How densely can bosons fill a Landau level with some angular momenta forbidden?

Two species of bosons, in equal numbers, occupy one Landau level of the infinite plane, with magnetic length 1, and m is a pair's relative angular momentum. We bound the greatest filling ν, in particles per flux quantum, at which (a) no like pair has m = 0, and no unlike pair m = 0, 1 or 3; (b) no like pair has m = 0 or 4, and no unlike pair m = 1; (c) no like pair has m = 0, 2 or 4, and no unlike pair m = 0 or 3.

Ceilings on ν are rounded up, and ratios come from the printed numbers.

A particle has on average aₘ ≥ 0 partners of relative angular momentum m in its own species, and bₘ ≥ 0 in the other. The guiding centres Rⱼ have three nonnegative structure factors s = ⟨|Σⱼσⱼ exp(ik·Rⱼ)|²⟩/N, averaged over angles. In s₊, σ = 1 and the mean density's peak is removed; in s₋, σ = ±1 by species; and in sₓ, σ flips the species. With [f] = ∫s f exp(−x/2) dx, x = k² and Laguerre's Lₘ(x),

aₘ = ν − 2(−1)ᵐ + ([Lₘ]₊ + [Lₘ]₋)/2, bₘ = ν + ([Lₘ]₊ − [Lₘ]₋)/2, [Lₘ]ₓ = (−1)ᵐ(2 + bₘ).

The last relation holds because swapping a pair's labels is, by the statistics, swapping its positions. Likewise aₘ = 0 for odd m. A nonnegative function has a nonnegative moment, and adding amplitudes until only ν is left caps ν. Interval arithmetic proves each inequality for all x ≥ 0.

(a) a₀ = b₀ = b₁ = b₃ = 0. Laughlin's Π(zᵢ − zⱼ)², with the species apart, reaches ν = 1/2.
W₊ = 0.86L₀ + 0.15L₁ − 0.02L₃ = 0.99 − 0.09x − 0.06x²/2 + 0.02x³/6 ≥ 0

x | 0.5 | 1 | 2 | 5 | 5.4 | 7.4 | 10 | 15
W₊ | 0.938 | 0.873 | 0.717 | 0.207 | 0.154 | 0.032 | 0.423 | 4.140

So 0 ≤ [W₊]₊ = 1.46 − 1.98ν, and ν ≤ 0.7374.

(b) a₀ = a₄ = b₁ = 0. Halperin's state, with powers 6 (like) and 2 (unlike), reaches ν = 1/4.
W₊ = 0.865L₀ + 0.155L₁ − 0.02L₃ = 1 − 0.095x − 0.06x²/2 + 0.02x³/6 ≥ 0
W₋ = W₊ ≥ 0

x | 0.5 | 0.9 | 2 | 4 | 7 | 7.4 | 10 | 15
W₊ | 0.945 | 0.893 | 0.717 | 0.353 | 0.008 | 0.005 | 0.383 | 4.075

So 0 ≤ [W₊]₊ + [W₋]₋ = 2.92 − 2ν, and ν ≤ 1.4600.

(c) a₀ = a₂ = a₄ = b₀ = b₃ = 0. Halperin's state, with powers 6 (like) and 4 (unlike), reaches ν = 1/5.
W₊ = 0.4167L₀ + 0.24015L₁ + 0.1706L₂ + 0.0987L₃ + 0.058L₄ + 0.01865L₅ − 0.00265L₇ = 1.00015 − 1.18415x + 0.94555x²/2 − 0.42445x³/6 + 0.0585x⁴/24 + 0.037x⁵/120 − 0.01855x⁶/720 + 0.00265x⁷/5040 ≥ 0
W₋ = 0.4155L₀ + 0.24015L₁ + 0.1706L₂ + 0.0981L₃ + 0.059L₄ + 0.01915L₅ − 0.00265L₇ = 0.99985 − 1.18885x + 0.95475x²/2 − 0.43285x³/6 + 0.062x⁴/24 + 0.0365x⁵/120 − 0.01855x⁶/720 + 0.00265x⁷/5040 ≥ 0
Y = 0.0001L₀ ≥ 0

x | 0.5 | 1 | 2.2 | 2.4 | 4 | 6.9 | 7.9 | 8
W₊ | 0.518 | 0.221 | 0.0002 | 0.004 | 0.143 | 0.058 | 0.001 | 0.001
W₋ | 0.516 | 0.219 | 0.0001 | 0.004 | 0.141 | 0.049 | 0.001 | 0.002
Y | 0.0001 | 0.0001 | 0.0001 | 0.0001 | 0.0001 | 0.0001 | 0.0001 | 0.0001

So 0 ≤ [W₊]₊ + [W₋]₋ + [Y]ₓ + 0.001b₄ + 0.0005b₅ = 1.1618 − 2.0003ν, and ν ≤ 0.5809.

Optimized ceilings on ν follow, first from the pair constraints up to a given m, and last with one group of them left out.

Constraints | (a) | (b) | (c) | Time
m ≤ 3 | 0.7288 | – | – | 0.06 s
m ≤ 4 | – | 1.4575 | 0.6667 | 0.1 s
m ≤ 5 | 0.6961 | 1.3921 | 0.6667 | 0.1 s
m ≤ 7 | 0.6948 | 1.3895 | 0.5804 | 0.1 s
m ≤ 11 | 0.6935 | 1.3835 | 0.5626 | 0.2 s
m ≤ 15 | 0.6923 | 1.3787 | 0.5555 | 0.4 s
m ≤ 19 | 0.6923 | 1.3786 | 0.5551 | 0.6 s
m ≤ 19 without the statistics' zeros | 1.0001 | 1.7225 | 1.0001 | –
m ≤ 19 without aₘ ≥ 0 | 0.7276 | 1.3858 | 0.5771 | –
m ≤ 19 without bₘ ≥ 0 | 0.7276 | 1.3786 | 0.5551 | –
m ≤ 19 without sₓ ≥ 0 | 0.6923 | 1.3786 | 0.5551 | –

So the greatest filling lies (a) between 1/2 and 0.6923, a ratio of 1.38; (b) between 1/4 and 1.3786, a ratio of 5.51; (c) between 1/5 and 0.5551, a ratio of 2.78. With pair constraints alone, the relaxations' optima begin with these uncertified amplitudes, where 0 means under 0.0005:

m | 0 | 1 | 2 | 3 | 4 | 5 | 6 | 7 | 8 | 9
(a) aₘ | 0 | 0 | 3.76 | 0 | 0 | 0 | 0 | 0 | 3.43 | 0
(a) bₘ | 0 | 0 | 1.75 | 0 | 0 | 0 | 0 | 5.12 | 1.14 | 0
(b) aₘ | 0 | 0 | 5.45 | 0 | 0 | 0 | 2.04 | 0 | 8.06 | 0
(b) bₘ | 1.63 | 0 | 3.84 | 0.002 | 1.71 | 0.01 | 1.91 | 1.02 | 4.27 | 0.01
(c) aₘ | 0 | 0 | 0 | 0 | 0 | 0 | 5.94 | 0 | 0 | 0
(c) bₘ | 0 | 0.77 | 2.20 | 0 | 0 | 0 | 1.02 | 0 | 0.03 | 0